O(5) quantum rotors on the simple orthorhombic lattice

Each site of the infinite simple orthorhombic lattice has a unit vector n with 5 components, whose squared angular momentum L² has levels l(l + 3). A site has 2 a-axis bonds, 2 b-axis bonds and 2 c-axis bonds.
H = ½ Σ L_i² − 2 Σ_a-axis n_i·n_j − Σ_b-axis n_i·n_j − Σ_c-axis n_i·n_j.
Bound the ground-state energy per site, e.

Bounds are rounded outwards (lower ones down, upper ones up). Gaps come from the printed bounds.

Write the coupling as −4n·γn, where the matrix γ has 1/4 on a-axis bonds, 1/8 on b-axis bonds and 1/8 on c-axis bonds. Then −1 ≤ γ ≤ 1, and dropping L² gives e ≥ −4. Next give each bond the share |γ_ij| of its ends' kinetic energy. Its ground state is rotation invariant, and there it is |γ_ij| times the pendulum L² − 8 cos θ, with cos θ = n_i·n_j, which is tridiagonal on the zonal harmonics C_l, since cos θ C_l = ((l + 3)C_(l+1) + l C_(l−1))/(2l + 3). Its off-diagonal entries are negative, so putting any positive numbers in place of the C_l bounds it by the least ratio of a row's value to its C_l. Successive ratios C_l/C_(l−1) = 0.307, 0.196, 0.135, 0.115, 1, 1, … give at least −2.467. The shares add up to ½ per site, so e ≥ −1.234.

Completing a square gives L_i² ≥ div F_i − F_i² for any tangent field F_i. For a matrix B = b(γ), let F_i be the part of (Bn)_i tangent to the sphere, and s = n_i·(Bn)_i. Then L_i² ≥ 4(B_ii − s) + s² − (Bn)_i², and s² − 4s ≥ −4. What is left of H is a quadratic form in unit vectors, which its extreme eigenvalue bounds, so
e ≥ 2 tr b − 2 − ½ max(b² + 8γ),
with the trace taken per site and the maximum over −1 ≤ γ ≤ 1. Closed walks, with steps u = 1/4, v = 1/8 and w = 1/8, give tr γ² = 2u² + 2v² + 2w² = 3/16 and tr γ⁴ = 6u⁴ + 24u²v² + 24u²w² + 6v⁴ + 24v²w² + 6w⁴ = 81/1024, while tr γ = tr γ³ = 0.
b = 2.76 − 1.45γ has tr b = 2.76 and b² + 8γ = 7.6176 − 0.004γ + 2.1025γ² ≤ 9.725, so e ≥ −1.343.
b = 2.89 − 1.53γ − 0.7γ² has tr b = 2.75875 and b² + 8γ = 8.3521 − 0.8434γ − 1.7051γ² + 2.142γ³ + 0.49γ⁴ ≤ 8.437, so e ≥ −0.701.
b = 2.87 − 1.39γ − 0.61γ² − 0.38γ³ has tr b ≈ 2.75563 and b² + 8γ = 8.2369 + 0.0214γ − 1.5693γ² − 0.4854γ³ + 1.4285γ⁴ + 0.4636γ⁵ + 0.1444γ⁶ ≤ 8.241, so e ≥ −0.610.
The spherical model's b = √(8 − 8γ) has tr b ≥ 2.7478 by Gauss quadrature, so e ≥ −0.505, which is the spin-wave energy less 2.

From above, independent rotors with |ψ|² = exp(κ cos θ) have ⟨cos θ⟩ = m(κ) = I_(5/2)(κ)/I_(3/2)(κ) and energy ½κm − 4m². At κ = 3.2, m = 0.5100 and e ≤ −0.224. Let h = 8γn. The Jastrow state |ψ|² = exp(½β Σ n·h) has, by parts, the energy (½β − ½)⟨n·h⟩. Take β = 0.39. Given the neighbours, n·h has the mean |h|m(β|h|). As m(x)/x falls, |h| ≤ 8, and ⟨h²⟩ ≥ 12 by Griffiths' inequality, ⟨n·h⟩ ≥ (3/2)m(3.12) ≥ 0.7526, and e ≤ −0.229. Let |ψ|² be the distribution of the directions of Gaussian vectors, each component with covariance R = (8 + 0.24 − 8γ)^(−1/2), plus 0.034 in every entry. Their correlation ρ ≥ 0.2267, 0.1662 and 0.1662 across bonds gives ⟨n_i·n_j⟩ = (128/(45π))ρ ₂F₁(½, ½; 7/2; ρ²) ≥ 0.2060, 0.1507 and 0.1507. The kinetic energy is ⅛ of the Fisher information under rotations, which forgetting the lengths can't raise. So it is at most (5/2)(R_ii (R⁻¹)_ii − 1) ≤ 0.4381, and e ≤ 0.4381 − 2 × 0.2060 − 0.1507 − 0.1507 ≤ −0.275.

The table collects the lower bounds, by the degree of b. Gaps to −0.275 are relative to the best trial state's |e|, 0.275.
method | e ≥ | gap | seconds
single bonds | −1.234 | 349% | –
degree 1 | −1.343 | 388% | 0.003
degree 2 | −0.701 | 155% | 0.004
degree 3 | −0.610 | 122% | 0.006
degree 5 | −0.533 | 94% | 0.01
degree 8 | −0.512 | 86% | 0.03
square root | −0.505 | 84% | 0.1
So −0.505 ≤ e ≤ −0.275. Second-order perturbation theory gives −(4 + 1 + 1)/20 ≈ −0.300, which isn't excluded. Spin waves give −4 + 2 × 2.748 ≈ 1.50, above a trial state.
The structure factor S(k) averages to n² = 1 over the zone. For k ≠ 0, reflection positivity caps each component's susceptibility at 1/ε, with ε = 8(1 − γ(k)), and its double commutator with H is 4/5. So S(k) ≤ ½√(20/ε), whose average is at most ½√20 × 0.4. The rest, at least 0.10, must sit at k = 0, which proves long-range order.

With N components, the coupling scaled as N(N − 1), and the better lower bound's gap relative to the size of the upper bound:
N | factor | e ≥ (bonds) | e ≥ (square root) | e ≤ | state | gap
2 | 0.1 | −0.131 | −0.091 | −0.030 | product | 203%
3 | 0.3 | −0.381 | −0.195 | −0.077 | product | 153%
9 | 3.6 | −4.34 | −1.55 | −1.10 | Gaussian | 41%
16 | 12 | −14.32 | −4.74 | −3.93 | Gaussian | 21%
32 | 49.6 | −58.67 | −18.57 | −16.89 | Gaussian | 9.9%